Proving Temple's hypothesis for ¹Σ⁺, ³Σ⁺ and ³Π in He₄H⁷⁺ (line, R = 1.25 bohr)

Two electrons move in the continuum around fixed nuclei: He(1), He(2), He(3), H and He(4) lie on a line in that order, with spacing R, where R = 1.25. In atomic units Ĥ = h₁ + h₂ + 1/r₁₂, with h = −∇²/2 − 2/r_He(1) − 2/r_He(2) − 2/r_He(3) − 1/r_H − 2/r_He(4). Energies omit the nuclear repulsion, 2·2/1.25 + 2·4/1.25 + 2/2.5 + 2·4/2.5 + 2/3.75 + 4/3.75 + 4/5 = 16. The point group is C∞v, of whose rotations about the z axis only multiples of 45° are used to sort the states. In each of the sectors ¹Σ⁺ (totally symmetric), ³Σ⁺ and ³Π (transforming like x), the levels are E₀ ≤ E₁ ≤ …, with each multiplet counted once. How much repulsion must a bound on E₁ keep for Temple's inequality to bound E₀?

Bounds are rounded outwards (lower ones and ρ down, upper ones up). Gaps and widths come from the printed numbers, and the gaps are rounded up.

For a normalized ψ of K symmetrized correlated Gaussians, λ = ⟨Ĥ⟩ is an upper bound and r = (Ĥ − λ)ψ is the residual. If λ < ρ ≤ E₁, then (Ĥ − E₀)(Ĥ − ρ) ≥ 0, which gives Temple's E₀ ≥ λ − ‖r‖²/(ρ − λ). Even with half its kinetic energy, h is certified to stay above −10. So with T the electrons' kinetic energy and any s > 0, Ĥ + c ≥ (T + s)/2 for c = 20 + s/2. Dividing the product by Ĥ + c discounts the residual's short wavelengths, and gives the weighted bound E₀ ≥ λ − μ(ρ + c)/(ρ − λ) for a certified μ ≥ 2⟨r|(T + s)⁻¹|r⟩. Both norms are rounded up far enough to cover the rounding of λ.

The states of h below −2.41 are counted by the eigenvalues above 1 of its Birman–Schwinger kernel. Expanding that in 1425 Sturmians, with a bound on the rest, shows that eigenvalue number 16 is at most 0.986, so there are only 15: 7×σ + 3×π + δ. Gaussian orbitals |i⟩ approximate those, and 3×σ + 2×π more, marked °, allow for correlation. Bounds on their residuals prove h ≥ Σ eᵢ|i⟩⟨i| − 2.41(1 − P), where P projects on all 22. These are the main ones used below, with their radius about the centre of charge, their mean inverse distance from each kind of centre (which shows where they sit) and their e:

orbital | √⟨r²⟩ | ⟨1/r_He(1)⟩ | ⟨1/r_He(2)⟩ | ⟨1/r_He(3)⟩ | ⟨1/r_H⟩ | ⟨1/r_He(4)⟩ | e
1σ | 1.16 | 0.69 | 1.63 | 1.34 | 0.54 | 0.31 | −6.390
2σ | 1.51 | 0.93 | 1.08 | 1.35 | 0.68 | 0.37 | −5.547
3σ | 2.30 | 0.59 | 0.47 | 0.55 | 0.99 | 1.34 | −4.773
4σ | 2.23 | 1.29 | 0.99 | 0.70 | 0.51 | 0.70 | −4.433
1π | 1.6 | 0.50 | 0.77 | 0.77 | 0.50 | 0.32 | −3.688
5σ | 2.1 | 0.41 | 0.57 | 0.87 | 1.11 | 1.02 | −3.480
2π | 2.1 | 0.49 | 0.57 | 0.58 | 0.58 | 0.42 | −3.079
3π | 2.6 | 0.44 | 0.46 | 0.50 | 0.51 | 0.50 | −2.579
4π° | 1.9 | 0.49 | 0.86 | 0.74 | 0.44 | 0.31 | −2.049
5π° | 2.3 | 0.50 | 0.69 | 0.79 | 0.52 | 0.32 | −1.731

Without repulsion a configuration has its bare energy, the sum of its e. A state with an electron outside P is only known to lie above −6.390 − 2.41 = −8.800, a ceiling on every bound from these orbitals. Bazley's projection restores part of the repulsion: by Cauchy–Schwarz, 1/r₁₂ is at least the operator that is (Q r₁₂ Q)⁻¹ on a set Q of configurations and 0 elsewhere, so that replacement lowers every level. A bound is set either by an eigenvalue of the matrix inside Q or by something left outside. Q starts from the lowest two configurations. Each later step adds the lowest one outside if that holds the bound down, and otherwise the one that gains most at that step. The first few give a certificate: with their bare energies D on a diagonal and a rounded matrix M ≥ Q r₁₂ Q, completing squares in D + M⁻¹ − x leaves as many negative ones as there are eigenvalues below x. That is done with the exact M⁻¹ and shown rounded, without terms under 0.0005, and rounding M and x can leave it a little below the table's row for the same configurations. The conclusions use each table's last row, and not these short certificates. Each table also shows how far below λ the two bounds on E₀ fall with that ρ, rounded up.

¹Σ⁺ has 10·11/2 (σ⊗σ) + 5·6/2 (π⊗π) + 1·2/2 (δ⊗δ) = 71 configurations. With K = 256 (28 s), λ = −11.785816, ‖r‖² = 0.339, s = 5, c = 22.5 and μ = 6.06×10⁻⁵.

added to Q | its bare energy | ρ set by | ρ | ρ − λ | Temple gap | weighted gap
nothing |  | 1σ 2σ | −11.937 | −0.151184 | no bound | no bound
(1σ)² | −6.390 − 6.390 = −12.780 | 1σ 2σ | −11.937 | −0.151184 | no bound | no bound
1σ 2σ | −6.390 − 5.547 = −11.937 | 1σ 3σ | −11.163 | 0.622816 | 0.545 | 0.001104
1σ 3σ | −6.390 − 4.773 = −11.163 | (2σ)² | −11.094 | 0.691816 | 0.491 | 0.001000
(2σ)² | −5.547 − 5.547 = −11.094 | Q's matrix | −11.075 | 0.710816 | 0.477 | 0.000975
1σ 4σ | −6.390 − 4.433 = −10.823 | Q's matrix | −11.060 | 0.725816 | 0.468 | 0.000956
1σ 5σ | −6.390 − 3.480 = −9.870 | Q's matrix | −11.046 | 0.739816 | 0.459 | 0.000939
all 71 |  | Q's matrix | −10.999 | 0.786816 | 0.431 | 0.000886

In this order it takes two configurations to lift ρ above λ. For the first three, with x = −11.076:

rows of M | rows of M⁻¹, to four decimals | diagonal of D + M⁻¹ − x
1.204  −0.019  −0.251 | 0.8472  −0.0001  0.0800 | −0.8568
−0.019  1.156  0.202 | −0.0001  0.8767  −0.0666 | 0.0157
−0.251  0.202  2.658 | 0.0800  −0.0666  0.3888 | 0.3018

The quadratic form is about −0.857(v₁ − 0.093v₃)² + 0.309(v₃ − 0.215v₂)² + 0.0013v₂². Outside Q nothing is below (2σ)² at −11.094, so E₁ ≥ −11.094.

³Σ⁺ has 10·9/2 (σ⊗σ) + 5·4/2 (π⊗π) = 55 configurations. With K = 256 (26 s), λ = −11.33682, ‖r‖² = 0.373, s = 5, c = 22.5 and μ = 6.65×10⁻⁵.

added to Q | its bare energy | ρ set by | ρ | ρ − λ | Temple gap | weighted gap
nothing |  | 1σ 3σ | −11.163 | 0.17382 | 2.15 | 0.00434
1σ 2σ | −6.390 − 5.547 = −11.937 | 1σ 3σ | −11.163 | 0.17382 | 2.15 | 0.00434
1σ 3σ | −6.390 − 4.773 = −11.163 | 1σ 4σ | −10.823 | 0.51382 | 0.726 | 0.00152
1σ 4σ | −6.390 − 4.433 = −10.823 | Q's matrix | −10.792 | 0.54482 | 0.685 | 0.00143
2σ 4σ | −5.547 − 4.433 = −9.980 | Q's matrix | −10.784 | 0.55282 | 0.675 | 0.00141
1σ 5σ | −6.390 − 3.480 = −9.870 | Q's matrix | −10.776 | 0.56082 | 0.666 | 0.00140
2σ 3σ | −5.547 − 4.773 = −10.320 | Q's matrix | −10.773 | 0.56382 | 0.662 | 0.00139
all 55 |  | Q's matrix | −10.768 | 0.56882 | 0.656 | 0.00138

Dropping the repulsion already gives ρ > λ. For the first three, with x = −10.793:

rows of M | rows of M⁻¹, to four decimals | diagonal of D + M⁻¹ − x
1.864  −0.155  0.262 | 0.5469  0.0191  −0.0629 | −0.5971
−0.155  2.713  −0.523 | 0.0191  0.3877  0.0934 | 0.0177
0.262  −0.523  2.118 | −0.0629  0.0934  0.5030 | 0.4730

The quadratic form is about −0.597(v₁ − 0.032v₂ + 0.105v₃)² + 0.480(v₃ + 0.190v₂)² + 0.0009v₂². Outside Q nothing is below 2σ 3σ at −10.320, so E₁ ≥ −10.793, against the table's −10.792.

³Π has 10·5 (σ⊗π) + 5·1 (π⊗δ) = 55 configurations. With K = 256 (50 s), λ = −9.44910, ‖r‖² = 0.217, s = 5, c = 22.5 and μ = 9.74×10⁻⁵. This ψ also reaches ³Φ, which Bazley's bound puts above −8.800.

added to Q | its bare energy | ρ set by | ρ | ρ − λ | Temple gap | weighted gap
nothing |  | 1σ 2π | −9.469 | −0.01990 | no bound | no bound
1σ 1π | −6.390 − 3.688 = −10.078 | 1σ 2π | −9.469 | −0.01990 | no bound | no bound
1σ 2π | −6.390 − 3.079 = −9.469 | 2σ 1π | −9.235 | 0.21410 | 1.02 | 0.00604
2σ 1π | −5.547 − 3.688 = −9.235 | Q's matrix | −9.024 | 0.42510 | 0.511 | 0.00309
1σ 5π° | −6.390 − 1.731 = −8.121 | Q's matrix | −9.012 | 0.43710 | 0.497 | 0.00301
2σ 3π | −5.547 − 2.579 = −8.126 | Q's matrix | −9.005 | 0.44410 | 0.489 | 0.00296
1σ 4π° | −6.390 − 2.049 = −8.439 | Q's matrix | −9.003 | 0.44610 | 0.487 | 0.00295
all 55 |  | Q's matrix | −8.997 | 0.45210 | 0.480 | 0.00291

In this order it takes two configurations to lift ρ above λ. For the first three, with x = −9.024:

rows of M | rows of M⁻¹, to four decimals | diagonal of D + M⁻¹ − x
1.777  −0.143  0.048 | 0.5658  0.0349  −0.0098 | −0.4882
−0.143  2.251  −0.234 | 0.0349  0.4521  0.0537 | 0.0071
0.048  −0.234  1.937 | −0.0098  0.0537  0.5230 | 0.3120

The quadratic form is about −0.488(v₁ − 0.072v₂ + 0.020v₃)² + 0.312(v₃ + 0.170v₂)² + 0.0005v₂². Outside Q nothing is below 1σ 3π at −8.969, so E₁ ≥ −9.024.

Below, E₀ is enclosed by λ and the smallest gap. Separate Ritz calculations bound E₁ from above. The width of E₀'s enclosure is given relative to the ionization energy (the ion's ground energy, from a separate trial function, less this level's upper bound: −6.387 + 11.785 = 5.398 for ¹Σ⁺, −6.387 + 11.336 = 4.949 for ³Σ⁺, −6.387 + 9.449 = 3.062 for ³Π).

sector | leading configurations of E₀ → E₁ (uncertified) | E₀ | width | E₁ | E₁ − E₀
¹Σ⁺ | (1σ)² (93%) → 1σ 2σ (72%) | [−11.786702, −11.785816] | 0.016% | [−10.999, −10.932] | [0.786, 0.855]
³Σ⁺ | 1σ 2σ (98%) → 1σ 3σ (94%) | [−11.33820, −11.33682] | 0.028% | [−10.768, −10.755] | [0.568, 0.584]
³Π | 1σ 1π (97%) → 1σ 2π (92%) | [−9.45201, −9.44910] | 0.095% | [−8.997, −8.969] | [0.452, 0.484]

The second Ritz value of ψ's Gaussians, −8.954 in ³Π, is above E₁ and would be a false ρ. The lowest triplet is ³Σ⁺, as the same methods give ³Π ≥ −9.45201 and at least −8.800 in every other sector.